The dipole moment μ_z of methylenephosphorane from density matrices under an energy cap

Methylenephosphorane, CH₅P, has the SMILES C=[PH3], whose order numbers its heavy atoms. The conformer taken has these (x, y, z) in Å and their images under x → −x: C1 (0, −0.16, 1.06), P2 (0, 0.02, −0.59), H on C1 (−0.92, 0.04, 1.60), H on P2 (0, 1.23, −1.38), H on P2 (−1.14, −0.59, −1.15). Ĥ is the Coulomb Hamiltonian of 8 electrons (18 more are frozen) in 8 orbitals: 8a′² 9a′² 3a″² 10a′² of Hartree–Fock (RHF) in cc-pVDZ, and the lowest 4 of the 6 virtual combinations closest to the STO-3G space. Its rounded integrals define a finite-basis problem, not the continuum one. Energies are in mEh, with totals counted from E(RHF) = −381.417 Eh. The Fock levels are 8a′ −561 (48% on H), 9a′ −520, 3a″ −508 (57% on H), 10a′ −281 (80% on C1), 11a′ 386 (46% on P2), 4a″ 410 (52% on P2), 12a′ 424 and 13a′ 601 (42% on P2). Percentages are uncertified weights of orbitals on atoms (all H together) and, below, of vectors in excitations i → a of the RHF determinant (only the largest are listed).

ψ is the lowest of 924 ¹A′ states (in Cs), and A is the dipole moment μ_z, Σqz over all charges q, about the centre of nuclear charge (in D). Operators are projected on these states. Enclose ⟨A⟩ in ψ by semidefinite programs over the 616 elements of the one- and two-electron density matrices, given the electron number N, the spin S and an upper bound U on the energy. Bounds are rounded outwards. Widths are taken from the printed bounds; other table entries, intermediate steps and diagnostics use unrounded values.

The one-electron matrix of A has the rounded eigenvalues −5.76, −5.32, −4.32, 0.06, 1.82, 2.78, 4.99, 5.83, and the frozen electrons add 9.84. Filling the unrounded ones from either end with 4 pairs gives A₋ = −20.9 ≤ A ≤ A₊ = 40.7. Shell by shell, RHF gives 9.842 (frozen electrons) + 2×2.656 (8a′) − 2×1.781 (9a′) − 2×3.688 (3a″) − 2×3.346 (10a′) ≈ −2.48. Every state has ⟨O†O⟩ ≥ 0 for O ~ aa (D), a†a† (Q) and a†a (G), and ⟨O†O + OO†⟩ ≥ 0 for aaa (T1). For O ~ a†a that keep its spin and spatial symmetry, the eigenstate ψ also obeys 16 Brillouin equations ⟨[Ĥ, O]⟩ = 0 (B) and, being the lowest, stability, ⟨[O†, [Ĥ, O]]⟩ ≥ 0 (St). So ⟨A⟩ lies between the extremes of A over all density matrices that pass these tests and have ⟨Ĥ⟩ ≤ U; no gap is needed. With U = −25.29, from full CI, verified dual solutions give these intervals, whose widths are in units of 0.270, the distance from RHF's −2.475 to the uncertified true −2.205:
conditions | largest block | seconds | energy ≥ | ⟨A⟩ | width
D and occupations ≤ 2 | 24 | 0.32 | −1271 | [−15.7, 21.8] | 140
DQ | 24 | 0.50 | −72 | [−4.9, 2.4] | 27
DQG | 40 | 0.86 | −31.5 | [−3.4, −0.8] | 9.6
DQG + B | 40 | 0.88 | −31.5 | [−2.41, −1.78] | 2.3
DQG + T1 | 94 | 2.9 | −26.9 | [−2.9, −1.5] | 5.2
DQG + T1 + B | 94 | 2.7 | −26.9 | [−2.33, −2.03] | 1.1

B removes 76% of the DQG width. It cannot raise the energy bound, since the relaxed set is closed under orbital rotations. T1 takes the distance from that bound to U from 6.21 to 1.61, for which a square-root law predicts a width of 2.6×√(1.61/6.21) ≈ 1.3; it is 1.4. Keeping occupations between 0 and 2, DQG + B gives [−2.46, −1.68] without D, [−2.44, −1.66] without Q and [−2.7, 0.5] without G.

On states of this N and S, with the squares O†O sorted by O's spin, the DQG certificates read, with rounded multipliers, A + 3.4 ⪰ 0.0994(U − Ĥ) + squares, whose mean in ψ includes 53% from singlet G, 24% from triplet G and 8.2% from singlet D; and −0.8 − A ⪰ 0.105(U − Ĥ) + squares, whose mean in ψ includes 55% from singlet G, 21% from triplet G and 10% from singlet Q. DQG's extreme one-electron density matrices (uncertified) differ most in:
element | of A | at the minimum | in ψ | at the maximum
10a′–11a′ | 2.81 | −0.064 | 0.026 | 0.117
3a″–4a″ | 2.02 | −0.044 | 0.006 | 0.063
10a′–12a′ | 1.31 | −0.022 | 0.015 | 0.058
9a′–13a′ | 2.33 | −0.049 | −0.007 | 0.030
The minimum has |⟨[Ĥ, O]⟩| = 110 for the rotation of 10a′ into 11a′, and a violated doublet T1 condition, led by a(10a′) a(10a′) a(11a′). The maximum has |⟨[Ĥ, O]⟩| = 110 for the rotation of 10a′ into 11a′, and a violated doublet T1 condition, led by a(10a′) a(10a′) a(11a′).

Looser caps give these intervals, beside the extremes over genuine states under the same cap:
cap U | all ¹A′ states (uncertified) | DQG | DQG + B | DQG + B + St
none | – | [−20.9, 40.7] | [−13.6, 39.2] | [−6.9, 19.0]
0 (RHF) | [−4.7, 0.4] | [−4.9, 0.8] | [−2.8, −1.2] | [−2.8, −1.2]
−24.7 (CISD) | [−2.60, −1.81] | [−3.5, −0.7] | [−2.42, −1.76] | [−2.42, −1.76]
−25.29 (full CI) | [−2.26, −2.15] | [−3.4, −0.8] | [−2.41, −1.78] | [−2.41, −1.78]

Under the RHF and CISD caps, DQG + B gives a narrower interval than perfect knowledge of which density matrices belong to states would. With no cap, B and St leave 42% of DQG's interval, and B alone 86%. The RHF value, −2.475, is first excluded by DQG + B, and DQG + T1 + B proves that correlation in this space raises ⟨A⟩ by 0.14 to 0.45 D. ⟨A⟩ is negative, as DQG is the first to prove.